An electron in an orthorhombic nanocrystal with 14 facets

In nm, the crystal is cut out by x ≤ 4, x + y ≤ 5 and x + y + z ≤ 6, with their images under all sign changes. Bound the lowest eigenvalue λ of the continuum −∇² with hard walls, and the confinement energy 38.1λ/m meV for an effective mass of m = 0.067 electron masses.

Bounds are rounded outwards (lower ones down, upper ones up). Gaps, percentages and energies in meV come from the printed bounds.

facet | copies | corners | area | distance from (0, 0, 0) | copies×area/distance
x = 4 | 2 | (4, −1, −1), (4, 0, −2), (4, 1, −1), (4, 1, 1), (4, 0, 2), (4, −1, 1) | 6 | 4 | 3
x + y = 5 | 4 | (4, 1, −1), (0, 5, −1), (0, 5, 1), (4, 1, 1) | 8√2 | 5√2/2 | 64/5
x + y + z = 6 | 8 | (4, 0, 2), (4, 1, 1), (0, 5, 1), (0, 0, 6) | 12√3 | 2√3 | 48

The volume is 16 + 160/3 + 192 = 784/3, and a ball of that volume has a lower level (Faber–Krahn), so λ ≥ 0.6274. A trial state that is constant on scaled copies of the surface gives λ ≤ π²Σ(area/distance)/(3×volume) ≈ π²×63.800/(3×261.33), at most 0.8032.

The section at height z or −z has the area S = 48 for 0 ≤ z ≤ 1, 64 − 16z for 1 ≤ z ≤ 2 and 72 − 24z + 2z² for 2 ≤ z ≤ 6. By Faber–Krahn in the plane it costs at least V = (2.4048255…)²π/S, so the lowest level of −f″ + Vf is a lower bound. With each slab's least V, integrate −f″ + Vf = 0.579f downwards from f(6) = 0:

down to z | largest S | V ≥ | −f′/f
5.6 | 0.3200 | 56.7 | 7.53
5.2 | 1.280 | 14.1 | 3.81
4.8 | 2.880 | 6.30 | 2.56
4.4 | 5.120 | 3.54 | 1.90
4 | 8.000 | 2.27 | 1.48
3.6 | 11.52 | 1.57 | 1.19
3.2 | 15.68 | 1.15 | 0.966
2.8 | 20.48 | 0.887 | 0.788
2.4 | 25.92 | 0.700 | 0.636
2 | 32.00 | 0.567 | 0.503
1.6 | 38.40 | 0.473 | 0.383
1.2 | 44.80 | 0.405 | 0.271
0.8 | 48.00 | 0.378 | 0.171
0.4 | 48.00 | 0.378 | 0.084
0 | 48.00 | 0.378 | 0.0025

With no node and f still growing at the middle, λ ≥ 0.579. Among states even under x → −x, y → −y and z → −z, Liu's Crouzeix–Raviart bound (11006 faces) puts the first two levels above 0.645 and 1.73. Given the second, Lehmann–Goerisch turns each Ritz upper bound into a lower one, here with polynomials on 73 tetrahedra:

degree | functions | lower | upper | gap/upper | time
2 | 106 | 0.6744 | 0.6838 | 1.4% | 20 ms
3 | 346 | 0.67785 | 0.67831 | 0.068% | 40 ms
4 | 808 | 0.67800 | 0.67812 | 0.018% | 0.1 s
6 | 2690 | 0.678050 | 0.678067 | 0.0025% | 0.5 s

With 0.678050 ≤ λ ≤ 0.678067, the energy is 385.577 to 385.588 meV, of which Faber–Krahn proves 93% and the slices 85%. The lowest level that is odd under x → −x lies in [1.40754, 1.40804], by the same method, so it is 414.81 to 415.12 meV higher. The lowest level that is odd under y → −y lies in [1.38595, 1.38636], by the same method, so it is 402.54 to 402.79 meV higher. The lowest level that is odd under z → −z lies in [1.32044, 1.32056], by the same method, so it is 365.28 to 365.37 meV higher.